Handy–Bessis bounds for the potential −2/r − 0.1r⁴ + r⁶ (five dimensions, ℓ = 0)

A particle in five dimensions has H = ½p² + V(r), with V = −2/r − 0.1r⁴ + r⁶ and ħ = m = 1. Its angular momentum is ℓ = 0. Bound the lowest level of this sector, E₀.

Bounds, including derived ones, are rounded outwards (lower ones down, upper ones up). Widths come from the printed numbers.

The reduced radial function u obeys −0.5u″ + Uu = Eu, with U = r⁻² − 2r⁻¹ − 0.1r⁴ + r⁶, and vanishes at the origin like r². The lowest state has no node, so μₜ = ∫rᵗ Gu dr, with G = r², are the moments of a positive measure. For a test function Gh, (H − E)Gh = GR with
  R = −0.5h″ − 2r⁻¹h′ + (r⁶ − 0.1r⁴ − 2r⁻¹ − E)h.
At E = E₀, ∫GRu dr = 0. Taking h = rᵗ gives
  μₜ₊₆ − 0.1μₜ₊₄ − Eμₜ − 2μₜ₋₁ − 0.5t(t + 3)μₜ₋₂ = 0
With μ₀ = 1, in terms of E, μ₁, μ₋₁, μ₂, μ₃, μ₄ and μ₅,
  μ₆ = E + 2μ₋₁ + 0.1μ₄
  μ₇ = 2 + Eμ₁ + 2μ₋₁ + 0.1μ₅
  μ₈ = 5 + 0.1E + 2μ₁ + 0.2μ₋₁ + Eμ₂ + 0.01μ₄
  μ₉ = 0.2 + 9μ₁ + 0.1Eμ₁ + 0.2μ₋₁ + 2μ₂ + Eμ₃ + 0.01μ₅

Their Hankel matrix must be positive, also when weighted by r⁻¹. For instance,
  μ₄μ₆ − μ₅² = Eμ₄ + 0.1μ₄² + 2μ₄μ₋₁ − μ₅² ≥ 0
  μ₅μ₇ − μ₆² = −E² − 0.2Eμ₄ + 2μ₅ − 4Eμ₋₁ + Eμ₁μ₅ − 0.01μ₄² − 0.4μ₄μ₋₁ + 0.1μ₅² + 2μ₅μ₋₁ − 4μ₋₁² ≥ 0
Where that fails, some h has R > 0, which the integral above forbids at E₀. At E = 1.6,
  h = r² − 3.3r + 2.8
  h′ = 2r − 3.3
  h″ = 2
  R = r⁸ − 3.3r⁷ + 2.7r⁶ + 0.33r⁵ − 0.28r⁴ − 1.6r² + 3.28r − 2.88 + r⁻¹
R is positive for r > 0, with minimum 0.14 at r ≈ 0.759. As h > 0 too, the local energy E + R/h exceeds E, and E₀ > 1.6 (Barta).
At E = 2.5,
  h = r⁴ − 4.1r³ + 3.3r² + 4.95r − 6.15
  h′ = 4r³ − 12.3r² + 6.6r + 4.95
  h″ = 12r² − 24.6r + 6.6
  R = r¹⁰ − 4.1r⁹ + 3.2r⁸ + 5.36r⁷ − 6.48r⁶ − 0.495r⁵ − 1.885r⁴ + 8.25r³ − 14.05r² + 17.925r − 11.025 + 2.4r⁻¹
R is positive for r > 0, with minimum 0.021 at r ≈ 1.21. Here h changes sign at r ≈ 1.66. Kept only where h < 0, so that hR < 0, the test function is a trial state of energy below E, so E₀ < 2.5.
The table has the best bounds found as more moments are used, each with an exactly checked h. Diagonalization guides the search for E. The interval's width is relative to the first excitation energy in this sector, E₁ − E₀ ≈ 7.30.

moments up to | matrix size | E₀ | width | seconds
r⁶ | 4 | none | — | 0.02
r⁸ | 5 | ≥ 1.85 | — | 0.04
r¹⁰ | 6 | [1.89, 2.47] | 0.079 | 0.05
r¹² | 7 | [2.309, 2.47] | 0.022 | 0.06
r¹⁴ | 8 | [2.324, 2.360] | 0.0049 | 0.08
r¹⁶ | 9 | [2.3433, 2.3515] | 0.0011 | 0.08
r²⁰ | 11 | [2.34663, 2.34708] | 6.2×10⁻⁵ | 0.1
r²⁴ | 13 | [2.346886, 2.3469070] | 2.9×10⁻⁶ | 0.2
r²⁸ | 15 | [2.3469015, 2.34690252] | 1.4×10⁻⁷ | 0.3

With moments up to r¹⁰: without the matrix weighted by r⁻¹, only E₀ ≥ 1.2 is found. Any positive factor may multiply both the measure and the test function, which changes the recursion. With moments up to r¹⁰, and factors scaled to the diagonalized state's size:

factor | E₀ | width
exp(−r) | [2.03, 2.81] | 0.11
exp(−3r) | [1.87, 3.2] | 0.18
exp(−8r) | [1.1, 7.0] | 0.81
exp(−0.7r²) | [2.27, 2.69] | 0.058
exp(−2r²) | [2.15, 2.49] | 0.047
exp(−4r²) | [−8.3, 4.6] | 1.8

With the factor exp(−2r²),
  R = −0.5h″ + (4r − 2r⁻¹)h′ + (r⁶ − 0.1r⁴ − 8r² + 10 − 2r⁻¹ − E)h
  μₜ₊₆ − 0.1μₜ₊₄ − 8μₜ₊₂ + [2(2t + 5) − E]μₜ − 2μₜ₋₁ − 0.5t(t + 3)μₜ₋₂ = 0
At E = 2.27,
  h = r⁶ − 6r⁵ + 13r⁴ − 14r³ + 10r² − 3.86r + 2.23
  h′ = 6r⁵ − 30r⁴ + 52r³ − 42r² + 20r − 3.86
  h″ = 30r⁴ − 120r³ + 156r² − 84r + 20
  R = r¹² − 6r¹¹ + 12.9r¹⁰ − 13.4r⁹ + 0.7r⁸ + 45.54r⁷ − 71.04r⁶ − 55.994r⁵ + 213.267r⁴ − 151.34r³ − 14.54r² + 60.7222r − 25.0421 + 3.26r⁻¹
R is positive for r > 0, with minimum 0.010 at r ≈ 0.805. Also h > 0, so E₀ > 2.27.
At E = 2.54,
  h = r⁴ − 2.5r³ + 1.5r² − 0.4r − 0.76
  h′ = 4r³ − 7.5r² + 3r − 0.4
  h″ = 12r² − 15r + 3
  R = r¹⁰ − 2.5r⁹ + 1.4r⁸ − 0.15r⁷ − 8.91r⁶ + 20.04r⁵ + 11.536r⁴ − 47.45r³ + 20.27r² + 14.916r − 12.3696 + 2.32r⁻¹
R is positive for r > 0, with minimum 0.038 at r ≈ 0.897. Here h changes sign at r ≈ 1.94, so E₀ < 2.54.

moments up to | E₀ with this factor | width | seconds
r⁶ | none | — | 0.01
r⁸ | [1.96, 4.2] | 0.31 | 0.03
r¹⁰ | [2.15, 2.49] | 0.047 | 0.04
r¹² | [2.29, 2.369] | 0.011 | 0.04
r¹⁴ | [2.3448, 2.360] | 0.0021 | 0.06
r¹⁶ | [2.3450, 2.3480] | 4.1×10⁻⁴ | 0.08
r²⁰ | [2.346887, 2.34700] | 1.5×10⁻⁵ | 0.1
r²⁴ | [2.3469003, 2.3469038] | 4.8×10⁻⁷ | 0.2
r²⁸ | [2.34690224, 2.34690238] | 1.9×10⁻⁸ | 0.3

Let E* be the lowest level for ℓ = 1. With test functions r³ exp(−2r²) h,
  R = −0.5h″ + (4r − 3r⁻¹)h′ + (r⁶ − 0.1r⁴ − 8r² + 14 − 2r⁻¹ − E)h
  μₜ₊₆ − 0.1μₜ₊₄ − 8μₜ₊₂ + [2(2t + 7) − E]μₜ − 2μₜ₋₁ − 0.5t(t + 5)μₜ₋₂ = 0
  μ₆ = −14 + E + 2μ₋₁ + 8μ₂ + 0.1μ₄
  μ₇ = 2 − 18μ₁ + Eμ₁ + 3μ₋₁ + 8μ₃ + 0.1μ₅
  μ₈ = 5.6 + 0.1E + 2μ₁ + 0.2μ₋₁ − 21.2μ₂ + Eμ₂ + 8.01μ₄
At E = 5.2,
  h = r⁴ − 20r³ + 200r² − 130r + 166
  h′ = 4r³ − 60r² + 400r − 130
  h″ = 12r² − 120r + 400
  R = r¹⁰ − 20r⁹ + 199.9r⁸ − 128r⁷ + 138r⁶ + 173r⁵ − 1591.8r⁴ + 622r³ + 2054r² − 1824r + 320.8 + 58r⁻¹
R is positive for r > 0, with minimum 1.9 at r ≈ 1.04. Also h > 0, so E* > 5.2.
At E = 5.73,
  h = r⁴ − 2.8r³ + 2.47r² − 1.2r − 0.37
  h′ = 4r³ − 8.4r² + 4.94r − 1.2
  h″ = 12r² − 16.8r + 4.94
  R = r¹⁰ − 2.8r⁹ + 2.37r⁸ − 0.92r⁷ − 8.617r⁶ + 22.52r⁵ + 4.547r⁴ − 49.156r³ + 30.7469r² + 13.936r − 17.9499 + 4.34r⁻¹
R is positive for r > 0, with minimum 0.017 at r ≈ 0.993. Here h changes sign at r ≈ 1.88, so E* < 5.73.
Moments up to r²⁸ put E* in [5.63441632, 5.63441648], and E* − E₀ in [3.28751394, 3.28751424].